PH₃ torsion in the methylphosphonium ion: the A–E splitting

The PH₃ group of the methylphosphonium ion (SMILES C[PH3+]) turns about its P–C bond. In cm⁻¹, on 2π-periodic functions,

H = −8.42 d²/dφ² + V, V = 736(1 − cos 3φ)/2 + 6(1 − cos 6φ)/2.

V was fitted to MP2/def2-TZVPP energies along a relaxed scan, and F = 8.42 comes from the reduced moment of inertia; the rounded numbers define H.

H mixes the waves exp(imφ) only within a class of m modulo 3. Let E_A and E_E be the lowest levels for m ≡ 0 and m ≡ 1, and bound δ = E_E − E_A. All claims are about this model, not about experiment.

Bounds, including derived ones, are rounded outwards (lower ones down, upper ones up). Widths, ratios and the difference of two Ritz values come from the printed numbers.

With c = cos 3φ, V = 374 − 368c − 6c² ≥ 0. The positive function exp(bc) has local energy Hψ/ψ = V + 75.78(bc − b²(1 − c²)). At b = 1.45 that is 214.6726 − 258.119c + 153.3274c², least at c = 0.842, so by Barta's inequality both levels are at least 106.03.

In plane waves the diagonal is 8.42m² + 371, and m is coupled to m ± 3 by −184 and to m ± 6 by −1.5. For E_E keep the 5 waves m = −5, −2, 1, 4, 7, whose diagonal entries are 581.5, 404.68, 379.42, 505.72, 783.58. The lowest eigenvector of this block is about (0.234, 0.585, 0.674, 0.371, 0.104), and gives E_E ≤ 117.79.

Since V ≥ 0 and E_E ≤ 117.8, on the omitted waves H − E_E is at least the diagonal matrix 8.42m² − 117.8, which is 421.08 at m = −8, 724.2 at m = 10, 901.02 at m = −11 and 1305.18 at m = 13, and larger beyond. Eliminating them (a Schur complement) therefore takes at most Σₘ H_am H_mb/(8.42m² − 117.8) from the block, as a matrix in a and b. The corners lose 184²/421.08 + 1.5²/901.02 = 80.405 at m = −5 and 184²/724.2 + 1.5²/1305.18 = 46.751 at m = 7; the off-diagonal entries beside them lose 0.655 and 0.381, and the diagonal loses 0.00534 at m = −2 and 0.00311 at m = 4. With 111.68 subtracted from its diagonal, the lowered block has the positive pivots 389.4, 205.4, 101.7, 56.08, 0.76. So E_E ≥ 111.68.

Keeping more waves of least |m| in each class gives:

waves | E_A | E_E | δ | width/final δ | time
1 | ≤ 371.0 | ≤ 379.5 | no bound | – | 2 ms
3 | [28, 146] | [−223, 151] | [−369, 123] | 71000 | 10 ms
5 | [113.15, 116.77] | [111.68, 117.79] | [−5.1, 4.7] | 1400 | 20 ms
7 | [114.600, 114.682] | [114.57, 114.75] | [−0.12, 0.15] | 39 | 30 ms
9 | [114.62022, 114.62115] | [114.6268, 114.6292] | [0.0056, 0.0090] | 0.49 | 50 ms
11 | [114.6203842, 114.6203898] | [114.627266, 114.627284] | [0.006876, 0.006900] | 0.0035 | 70 ms
13 | [114.620384945, 114.620384966] | [114.627269193, 114.627269262] | [0.006884227, 0.006884317] | 1.3×10⁻⁵ | 80 ms

With 1 wave the omitted floor, 75.78 at |m| = 3, is not above the rounded upper bound 371, so E_A has no Schur bound. Barta's bound misses E_A by 8.6, or 1200 times δ, and the Schur bound overtakes it with 5 waves. The two levels' brackets separate with 9 waves. The difference of two Ritz values is no bound: with 7 waves it is 0.068. For the methylphosphonium ion the splitting is 206.38 to 206.39 MHz, 0.000818 of the free rotor's value 8.42 cm⁻¹.

Changing one thing at a time:

change | waves | E_A | δ | lower end/0.006884227
PD₃ (F = 6.79) | 15 | [103.44, 103.45] | [0.001585, 0.001586] | 0.230
PT₃ (F = 6.24) | 15 | [99.340, 99.341] | [0.0008532, 0.0008533] | 0.124
cos 6φ term dropped | 13 | [113.12, 113.13] | [0.00712859, 0.00712865] | 1.04
coefficient 736 lowered to 630 | 13 | [105.84, 105.85] | [0.01544, 0.01545] | 2.24
coefficient 736 raised to 850 | 13 | [123.37, 123.38] | [0.003043, 0.003045] | 0.442

Without the term in cos 6φ H is Mathieu's operator with q = 736/75.78 ≈ 9.71233. The deep-well formula 454.68·√(2/π)·q^(3/4)·exp(−4√q) gives 0.007696, which is 1.08 times the certified 0.00712859.

Gaps and ratios use the printed bounds unless stated. Intermediate decimals and uncertified values are each rounded from full precision. The final splitting is the row with 13 waves.